Density-matrix bounds for nitrosyl chloride (ClNO) as the N–O bond stretches, (6e, 6o)

The model geometry is Cs, with these bond lengths in Å: N–Cl 1.96; N–O 1.13. Angle: O–N–Cl 114°. From there N–O is set to r = 1.13, 1.4, 1.6, 1.9, 2.3 and 2.8 Å, the pieces moving rigidly. At each point H is the Coulomb Hamiltonian of 6 electrons in the 6 natural orbitals of a ¹A′ CASSCF/cc-pVDZ solution, with 13 inner orbitals (11 a′, 2 a″) kept full. This finite model is defined by its integrals in double precision, and its lower bounds say nothing about the continuum.

Orbitals at 1.13 Å (Cs labels; main atomic weights):
1 (a′): σ(N–O); O 2p 55%, N 2p 39%
2 (a″): π(N–O); O 2p 58%, N 2p 41%
3 (a′): σ(N–Cl); Cl 3p 56%, N 2p 41%
4 (a′): σ*(N–Cl); N 2p 47%, Cl 3p 36%
5 (a″): π*(N–O); N 2p 56%, O 2p 41%
6 (a′): σ*(N–O); N 2p 36%, O 2p 28%, N 2s 15%

E(r) is H's lowest singlet eigenvalue, in millihartree (mEh) from −588.711 hartree. The correlation energy will mean its depth below the restricted Hartree–Fock solution of H that is reached from Φ, the closed-shell determinant of these orbitals with most weight in that state. How do the lower bounds hold up along this path, and do MP2 or coupled cluster fall below them?

Energy bounds are rounded outwards (lower ones down, upper ones up), and MP2, CCSD and CCSD(T) energies towards E. The bounds' gaps, and the percentages that follow, come from the printed numbers.

⟨H⟩ is linear in the one- and two-electron density matrices (the moments), so its minimum under conditions that every state obeys is a lower bound, here certified in interval arithmetic. The minimizing moments are called the optimum. With annihilators a, occupations n = a†a and their total N, ⟨B†B⟩ ≥ 0 for any linear combination B of monomials aa (D), a†a† (Q) or a†a (G). For aaa (T1) or a†aa (T2), the three-electron terms cancel in ⟨B†B + BB†⟩ ≥ 0. The moments are spin-invariant, and obey the sum rules ⟨X(N − 6)⟩ = ⟨XS_z⟩ = 0 for X = 1 or a†a.

Full CI gives the trial state Ψ (¹A′), which is numerically exact, so the gaps below are the lower bounds' own slack.
r | natural occupations | weight of Φ | correlation energy | E ≤
1.13 Å | 1.98 1.93 1.91 0.09 0.07 0.02 | 0.91 | 123 | −123.148
1.4 Å | 1.94 1.89 1.82 0.18 0.11 0.06 | 0.84 | 191 | −77.280
1.6 Å | 1.89 1.87 1.68 0.32 0.14 0.10 | 0.75 | 245 | −24.40
1.9 Å | 1.87 1.67 1.37 0.63 0.33 0.13 | 0.53 | 266 | 21.85
2.3 Å | 1.87 1.33 1.11 0.89 0.67 0.13 | 0.30 | 276 | 34.788
2.8 Å | 1.87 1.13 1.03 0.97 0.87 0.13 | 0.21 | 275 | 36.275

Lower bounds, with each gap as a share of the correlation energy:
r | DQ | DQG | DQG+T1 | DQG+T1+T2
1.13 Å | −476 (287%) | −128.39 (4.3%) | −125.110 (1.6%) | −123.454 (0.25%)
1.4 Å | −748 (351%) | −89.14 (6.2%) | −82.47 (2.7%) | −78.609 (0.70%)
1.6 Å | −903 (359%) | −41.03 (6.8%) | −31.61 (2.9%) | −26.75 (0.96%)
1.9 Å | −1078 (413%) | 7.40 (5.4%) | 16.29 (2.1%) | 19.56 (0.86%)
2.3 Å | −1227 (457%) | 24.84 (3.6%) | 32.817 (0.71%) | 34.109 (0.25%)
2.8 Å | −1347 (503%) | 30.90 (2.0%) | 35.738 (0.20%) | 36.155 (0.044%)
mean seconds | 0.04 | 0.06 | 0.1 | 0.5

Next is the DQG optimum, uncertified. An eigenvalue is the least value of a condition's mean square over B with coefficients of norm 1 (– if above −10⁻⁵).
r | DQG gap | largest difference from Ψ's occupations | T1 eigenvalue | T2 eigenvalue | gap closed by T1
1.13 Å | 5.242 | 0.0081 | −0.0064 | −0.010 | 63%
1.4 Å | 11.86 | 0.017 | −0.013 | −0.020 | 56%
1.6 Å | 16.63 | 0.021 | −0.018 | −0.031 | 57%
1.9 Å | 14.45 | 0.038 | −0.026 | −0.044 | 62%
2.3 Å | 9.948 | 0.058 | −0.059 | −0.098 | 80%
2.8 Å | 5.375 | 0.050 | −0.060 | −0.098 | 90%

At 1.13 Å, Ψ has the leading weights |222000⟩ 0.913, |220200⟩ 0.039, |202020⟩ 0.027 (digits are occupations of that point's natural orbitals, in order). The DQG optimum violates T2, for example on orbitals 2 [π(N–O)], 3 [σ(N–Cl)], 4 [σ*(N–Cl)] and 5 [π*(N–O)]. Take B₁ = a†₃↓a₂↓a₂↑ and B₂ = a†₄↑a₅↑a₂↑ (braces are anticommutators).
rounded mean of | Ψ | DQG
{B₁†, B₁} = n₂↑n₂↓(1−n₃↓) + (1−n₂↑)(1−n₂↓)n₃↓ = n₃↓ + n₂↑n₂↓ − n₂↑n₃↓ − n₂↓n₃↓ | 0.0679 | 0.0692
{B₂†, B₂} = n₂↑(1−n₄↑)n₅↑ + (1−n₂↑)n₄↑(1−n₅↑) | 0.0011 | −0.0009
{B₁†, B₂} = [n₂↑ + (1−n₂↑)]a†₂↓a†₄↑a₅↑a₃↓ = a†₂↓a†₄↑a₅↑a₃↓ | −0.0064 | −0.0151
The last column's −0.0009 for B₂ is already impossible, and the cross term makes it worse. For B = B₁ + 3B₂, ⟨B†B + BB†⟩ = 0.0692 − 9×0.0009 − 6×0.0151 = −0.0295, against 0.0394 in Ψ. Alone, this 2×2 block gives E ≥ −128.14, closing 4.8% of the gap.

That optimum also violates T1, for example on orbitals 2 [π(N–O)], 3 [σ(N–Cl)], 4 [σ*(N–Cl)] and 5 [π*(N–O)]. Take B₁ = a₄↑a₂↓a₂↑ and B₂ = a₅↑a₃↓a₂↑.
rounded mean of | Ψ | DQG
{B₁†, B₁} = n₂↑n₂↓n₄↑ + (1−n₂↑)(1−n₂↓)(1−n₄↑) = 1 − n₂↑ − n₂↓ − n₄↑ + n₂↑n₂↓ + n₂↑n₄↑ + n₂↓n₄↑ | 0.0679 | 0.0698
{B₂†, B₂} = n₂↑n₃↓n₅↑ + (1−n₂↑)(1−n₃↓)(1−n₅↑) | 0.0010 | −0.0001
{B₁†, B₂} = [n₂↑ + (1−n₂↑)]a†₂↓a†₄↑a₅↑a₃↓ = a†₂↓a†₄↑a₅↑a₃↓ | −0.0064 | −0.0151
The last column's −0.0001 for B₂ is already impossible, and the cross term makes it worse. For B = B₁ + 3B₂, ⟨B†B + BB†⟩ = 0.0698 − 9×0.0001 − 6×0.0151 = −0.0217, against 0.0385 in Ψ. Alone, this 2×2 block gives E ≥ −128.24, closing 2.9% of the gap.

At 1.6 Å, where the DQG gap is largest in mEh, Ψ has the leading weights |222000⟩ 0.747, |220200⟩ 0.118, |112011⟩ 0.030. The DQG optimum violates T2, for example on orbitals 2 [σ(N–Cl, N–O)], 3 [π(N–O)] and 5, 6 [σ*(N–Cl, N–O)]. Take B₁ = a†₅↓a₆↑a₂↑, B₂ = a†₆↓a₅↑a₂↑ and B₃ = a†₃↓a₃↑a₂↑.
rounded mean of | Ψ | DQG
{B₁†, B₁} = n₂↑(1−n₅↓)n₆↑ + (1−n₂↑)n₅↓(1−n₆↑) = n₅↓ − n₂↑n₅↓ + n₂↑n₆↑ − n₅↓n₆↑ | 0.051 | 0.063
{B₂†, B₂} = n₂↑n₅↑(1−n₆↓) + (1−n₂↑)(1−n₅↑)n₆↓ | 0.017 | 0.007
{B₃†, B₃} = n₂↑n₃↑(1−n₃↓) + (1−n₂↑)(1−n₃↑)n₃↓ | 0.010 | 0.004
{B₁†, B₂} = −[n₂↑ + (1−n₂↑)]a†₆↑a†₆↓a₅↓a₅↑ = −a†₆↑a†₆↓a₅↓a₅↑ | −0.020 | −0.024
{B₁†, B₃} = [n₂↑ + (1−n₂↑)]a†₃↓a†₆↑a₅↓a₃↑ = a†₃↓a†₆↑a₅↓a₃↑ | −0.003 | −0.006
{B₂†, B₃} = [n₂↑ + (1−n₂↑)]a†₃↓a†₅↑a₆↓a₃↑ = a†₃↓a†₅↑a₆↓a₃↑ | −0.003 | −0.006
For B = B₁ + 2B₂ + B₃, the last column gives ⟨B†B + BB†⟩ = 0.063 + 4×0.007 + 0.004 − 4×0.024 − 2×0.006 − 4×0.006 = −0.037, against 0.031 in Ψ. Alone, this 3×3 block gives E ≥ −40.58, closing 2.7% of the gap.

That optimum also violates T1, for example on orbitals 1 [σ(N–Cl, N–O)] and 5, 6 [σ*(N–Cl, N–O)]. Take B₁ = a₅↓a₅↑a₁↑ and B₂ = a₆↓a₆↑a₁↑.
rounded mean of | Ψ | DQG
{B₁†, B₁} = n₁↑n₅↑n₅↓ + (1−n₁↑)(1−n₅↑)(1−n₅↓) = 1 − n₁↑ − n₅↑ − n₅↓ + n₁↑n₅↑ + n₁↑n₅↓ + n₅↑n₅↓ | 0.047 | 0.053
{B₂†, B₂} = n₁↑n₆↑n₆↓ + (1−n₁↑)(1−n₆↑)(1−n₆↓) | 0.013 | 0.003
{B₁†, B₂} = [n₁↑ + (1−n₁↑)]a†₅↑a†₅↓a₆↓a₆↑ = a†₅↑a†₅↓a₆↓a₆↑ | 0.020 | 0.024
In the last column the cross term's size exceeds the Cauchy–Schwarz limit √(0.053×0.003) = 0.013. For B = B₁ − 2B₂, ⟨B†B + BB†⟩ = 0.053 + 4×0.003 − 4×0.024 = −0.031, against 0.019 in Ψ. Alone, this 2×2 block gives E ≥ −40.69, closing 2.0% of the gap.

At 2.8 Å, Ψ has the leading weights |211110⟩ 0.220, |222000⟩ 0.214, |220200⟩ 0.197. The DQG optimum violates T1, for example on orbitals 2 [σ(N–O)], 3 [π(N–O)], 4 [π*(N–O)] and 5 [σ*(N–O)]. Take B₁ = a₅↑a₃↓a₃↑ and B₂ = a₄↑a₃↑a₂↓.
rounded mean of | Ψ | DQG
{B₁†, B₁} = n₃↑n₃↓n₅↑ + (1−n₃↑)(1−n₃↓)(1−n₅↑) = 1 − n₃↑ − n₃↓ − n₅↑ + n₃↑n₃↓ + n₃↑n₅↑ + n₃↓n₅↑ | 0.373 | 0.485
{B₂†, B₂} = n₂↓n₃↑n₄↑ + (1−n₂↓)(1−n₃↑)(1−n₄↑) | 0.160 | 0.022
{B₁†, B₂} = −[n₃↑ + (1−n₃↑)]a†₃↓a†₅↑a₄↑a₂↓ = −a†₃↓a†₅↑a₄↑a₂↓ | −0.242 | −0.178
In the last column the cross term's size exceeds the Cauchy–Schwarz limit √(0.485×0.022) = 0.103. For B = B₁ + 2B₂, ⟨B†B + BB†⟩ = 0.485 + 4×0.022 − 4×0.178 = −0.139, against 0.045 in Ψ. Alone, this 2×2 block, the better of two tried, gives E ≥ 31.05, closing 2.8% of the gap.

MP2, CCSD (iterated from the CISD amplitudes) and CCSD(T) are floating-point values for the same H, on the restricted Hartree–Fock solution that Φ relaxes to. A value below a lower bound is marked with the first rung that shows it. A – means that the method was not run, the reference being too poor, or did not converge. A ? means that the printed bounds do not decide. Unmarked values lie above E.
r | HOMO–LUMO gap (hartree) | MP2 | CCSD | CCSD(T)
1.13 Å | 0.64 | −98.0 | −122.50 | −122.70
1.4 Å | 0.59 | −52.5 | −73.7 | −74.8
1.6 Å | 0.48 | 30.0 | −13.9 | −26.4 ?
1.9 Å | 0.49 | 241.7 | 34.8 | −94.8 < DQG
2.3 Å | 0.50 | 283.8 | – | –
2.8 Å | 0.53 | 285.8 | – | –
CCSD(T) is below this H's exact energy at 1.9 Å, by at least 19.56 − (−94.8) = 114.36 mEh (43% of the correlation energy).

One point's lower bound and another's upper bound enclose E(2.8 Å) − E(1.13 Å), which the trial energies put at 159.423.
conditions | at least | at most | width over that
DQG | 30.90 − (−123.148) = 154.048 | 36.275 − (−128.39) = 164.665 | 6.7%
DQG+T1 | 35.738 − (−123.148) = 158.886 | 36.275 − (−125.110) = 161.385 | 1.6%
DQG+T1+T2 | 36.155 − (−123.148) = 159.303 | 36.275 − (−123.454) = 159.729 | 0.27%
DQG proves that 1.13 Å is the lowest of these points in this orbital space, whereas DQ cannot rule out 1.4 Å, 1.6 Å, 1.9 Å, 2.3 Å or 2.8 Å.